Squares of differential operators for a quartic dispersion

(a) On the line, with p = −i d/dx, let H = p⁴ + p² + x². Enclose E₀, the infimum of ⟨H⟩.
(b) As in (a), with H = p⁴ + p² + 2x².

Bounds are rounded outwards (lower ones down, upper ones up). Gaps and percentages come from the rounded numbers as printed.

(a) H is real, so take ψ real. Products are reduced by parts: ∫fψψ′ = −½∫f′ψ², ∫fψ′ψ″ = −½∫f′ψ′² and ∫fψψ″ = ∫(½f″ψ² − fψ′²).

The squares
  ‖ψ″ + (1/2)ψ‖² = ⟨p⁴ − p² + 1/4⟩
  2‖ψ′ + (7/10)xψ‖² = ⟨2p² + (49/50)x² − 7/5⟩
  (1/50)‖xψ‖² = ⟨(1/50)x²⟩
add up to ⟨H − 23/20⟩, so E₀ ≥ 23/20 = 1.15.

The state e^(−x²/3) has ⟨p⁴⟩ = 1/3, ⟨p²⟩ = 1/3 and ⟨x²⟩ = 3/4, so E₀ ≤ 1/3 + 1/3 + 3/4 = 17/12 < 1.417.

So 1.150 ≤ E₀ ≤ 1.417, a gap of 19% of the height above the least value of H's Weyl symbol (1.39). Numerically (uncertified) E₀ ≈ 1.3924. On the same scale the lower bound misses it by 17%, and the upper by 1.8%.

(b) The squares
  ‖ψ″ + (1/2)ψ‖² = ⟨p⁴ − p² + 1/4⟩
  2‖ψ′ + xψ‖² = ⟨2p² + 2x² − 2⟩
add up to ⟨H − 7/4⟩, so E₀ ≥ 7/4 = 1.75.

The state e^(−3x²/8) has ⟨p⁴⟩ = 27/64, ⟨p²⟩ = 3/8 and ⟨x²⟩ = 2/3, so E₀ ≤ 27/64 + 3/8 + 4/3 = 409/192 < 2.131.

So 1.750 ≤ E₀ ≤ 2.131, a gap of 18% of the height above the least value of H's Weyl symbol (2.11). Numerically (uncertified) E₀ ≈ 2.1085. On the same scale the lower bound misses it by 17%, and the upper by 1.1%.